Cutting a C₂₄H₁₄ dianion with two pentagons and four hexagons into fragments: lower bounds in the Hubbard model

The neutral parent is C₂₄H₁₄, with the SMILES C1=CC2=C3C=CC=C3C3=C(C2=C1)C1=CC=CC=C1C1=CC=CC=C13. Its 24 carbons, numbered in that order, have one π orbital each, and the 29 bonds are 1–2–…–12, 13–14–…–24, 1–12, 3–11, 4–8, 9–24, 10–13, 13–18 and 19–24. The Hamiltonian is H = −t Σ hᵢⱼ + U Σ nᵢ↑nᵢ↓, where hᵢⱼ = Σσ (c†ᵢσ cⱼσ + h.c.) hops along a bond. Here t = 1 and U = 2, so energies are in units of t.

We bound E₀, the lowest energy of this finite lattice model with 26 π electrons, using interacting pieces of at most six atoms.

Bounds are rounded outwards (lower ones down, upper ones up), unless marked “about”. Gaps and percentages come from the printed numbers.

From above, the best determinant found gives −19.568 and a matrix-product state of bond dimension 300 gives E₀ ≤ −20.949, with a hopping energy of −32.3. For a lower bound, put xᵢ = nᵢ − 1 and qᵢ = xᵢ²/2. Since Σxᵢ = 2, the on-site terms equal 2Σqᵢ + 2, and any multiple μ(Σxᵢ − 2) can be subtracted. If H is cut into pieces, E₀ is at least the sum of their lowest eigenvalues, each taken over all electron numbers N and spins S (Anderson's bound).

Start with the pentagons and hexagons. Each term is shared equally among those of the six pieces that contain it. Here μ = 1.2, which leaves a constant of 4.4. Like pieces share a row.

piece | how many | N, S | energy ≥
−(h₁₂ + h₁,₁₂ + h₂₃ + h₁₁,₁₂) − 0.5h₃,₁₁ + 2(q₁ + q₂ + q₁₂) + q₃ + q₁₁ − 1.2(x₁ + x₂ + x₁₂) − 0.6(x₃ + x₁₁) | 2 | 6, 0 | −4.965
−(h₃₄ + h₈₉ + h₁₀,₁₁) − 0.5(h₃,₁₁ + h₄₈ + h₉,₁₀) + q₃ + q₄ + q₈ + q₉ + q₁₀ + q₁₁ − 0.6(x₃ + x₄ + x₈ + x₉ + x₁₀ + x₁₁) | 2 | 6, 0 | −5.115
−(h₁₃,₁₄ + h₁₄,₁₅ + h₁₅,₁₆ + h₁₆,₁₇ + h₁₇,₁₈) − 0.5h₁₃,₁₈ + q₁₃ + q₁₈ + 2(q₁₄ + q₁₅ + q₁₆ + q₁₇) − 0.6(x₁₃ + x₁₈) − 1.2(x₁₄ + x₁₅ + x₁₆ + x₁₇) | 2 | 7, 1/2 | −5.422

So E₀ ≥ 4.4 − 2×4.965 − 2×5.115 − 2×5.422 = −26.604. The pieces' ground states disagree: ⟨h₃,₁₁⟩ is 0.62 in {3, 4, 8, 9, 10, 11} but 1.09 in {1, 2, 3, 11, 12} (the symmetry-averaged trial state has 1.01), and ⟨q₁₃⟩ is 0.187 in {13, 14, 15, 16, 17, 18} but 0.200 in {9, 10, 13, 18, 19, 24} (the trial state has 0.198). Moving a little of a term to the piece where it contributes the higher energy raises the sum.

The next table tunes the shares, then adds a free-electron piece that spans the whole graph (its minimum is −Σ|one-electron levels|), and then lets overlapping pieces trade terms Sᵢ·Sⱼ, xᵢxⱼ and longer hops that cancel in the sum. Each entry has its own tuned μ.

pieces | how many | atoms in each | equal | tuned | free piece | trades | gap/hopping energy | seconds
bonds | 29 | 2 | −41.18 | −40.98 | −27.43 | −27.43 | 20% | 3.8
stars (an atom and its neighbours) | 24 | 3–4 | −25.98 | −24.57 | −24.04 | −23.48 | 7.8% | 4.1
connected triples | 44 | 3 | −29.37 | −28.45 | −24.97 | −24.50 | 11% | 8.1
pentagons and hexagons | 6 | 5–6 | −26.38 | −25.89 | −23.38 | −23.21 | 7.0% | 17
connected sets of four | 80 | 4 | −29.63 | −23.98 | −23.55 | −22.77 | 5.6% | 74
bonds with all their neighbours | 29 | 4–6 | −26.22 | −23.75 | −23.33 | −22.02 | 3.3% | 96

For the bonds with all their neighbours, the three steps remove 47%, 8% and 25% of the equal shares' gap. The connected sets of four end above the pentagons and hexagons, although the latter have up to six atoms. Without the free piece, the tuned bonds do worse than simply dropping U, which gives about −33.74.

Here is a whole certificate on the pentagons and hexagons, with the shares from the column “free piece” rounded. Here μ = 0.6, which leaves a constant of 3.2. Copies are images under the twofold symmetry of H. A piece's slack is its mean in the symmetry-averaged trial state less its bound.

piece | copies | N, S | energy ≥ | slack
−0.9(h₁₂ + h₁,₁₂) − 0.5(h₂₃ + h₁₁,₁₂) − 0.1h₃,₁₁ + 2(q₁ + q₂ + q₁₂) + 1.3(q₃ + q₁₁) − 0.6x₁ − 0.5(x₂ + x₁₂) | 2 | 5, 1/2 | −2.240 | 0.213
−0.2(h₃₄ + h₃,₁₁ + h₄₈ + h₈₉ + h₉,₁₀ + h₁₀,₁₁) + 0.7(q₃ + q₄ + q₈ + q₁₁) + 1.1(q₉ + q₁₀) − 0.3(x₃ + x₄ + x₈ + x₁₁) − 0.2(x₉ + x₁₀) | 1 | 7, 1/2 | −0.753 | 0.408
−0.2(h₉,₁₀ + h₉,₂₄ + h₁₀,₁₃) − 0.1(h₁₃,₁₈ + h₁₈,₁₉ + h₁₉,₂₄) + 0.9(q₉ + q₁₀) + 0.5(q₁₃ + q₂₄) + 0.4(q₁₈ + q₁₉) − 0.3(x₉ + x₁₀) − 0.2(x₁₃ + x₁₈ + x₁₉ + x₂₄) | 1 | 7, 1/2 | −0.623 | 0.395
−0.5(h₁₃,₁₄ + h₁₇,₁₈) − 0.2h₁₃,₁₈ − 0.9(h₁₄,₁₅ + h₁₆,₁₇) − h₁₅,₁₆ + 1.5q₁₃ + 2(q₁₄ + q₁₅ + q₁₆ + q₁₇) + 1.6q₁₈ − 0.4(x₁₃ + x₁₈) − 0.6(x₁₄ + x₁₅ + x₁₆ + x₁₇) | 2 | 7, 1/2 | −3.161 | 0.276
−0.1(h₁₂ + h₁,₁₂ + h₅₆ + h₆₇ + h₁₄,₁₅ + h₁₆,₁₇ + h₂₀,₂₁ + h₂₂,₂₃) − 0.5(h₂₃ + h₄₅ + h₇₈ + h₁₁,₁₂ + h₁₃,₁₄ + h₁₇,₁₈ + h₁₉,₂₀ + h₂₃,₂₄) − 0.8(h₃₄ + h₈₉ + h₉,₂₄ + h₁₀,₁₁ + h₁₀,₁₃) − 0.7(h₃,₁₁ + h₄₈ + h₁₃,₁₈ + h₁₉,₂₄) − 0.6h₉,₁₀ − 0.9h₁₈,₁₉ − 0.1(x₂ + x₅ + x₇ + x₉ + x₁₀ + x₁₂) − 0.3(x₃ + x₄ + x₈ + x₁₁) | 1 | free | −14.543 | 0.789

So E₀ ≥ 3.2 − 2×2.240 − 0.753 − 0.623 − 2×3.161 − 14.543 = −23.521. The slacks of all copies add up to 2.570, which is this certificate's gap up to rounding, and 31% of that lies in the free piece. The best entry in the table of all the cuts gives −22.02 ≤ E₀ ≤ −20.949.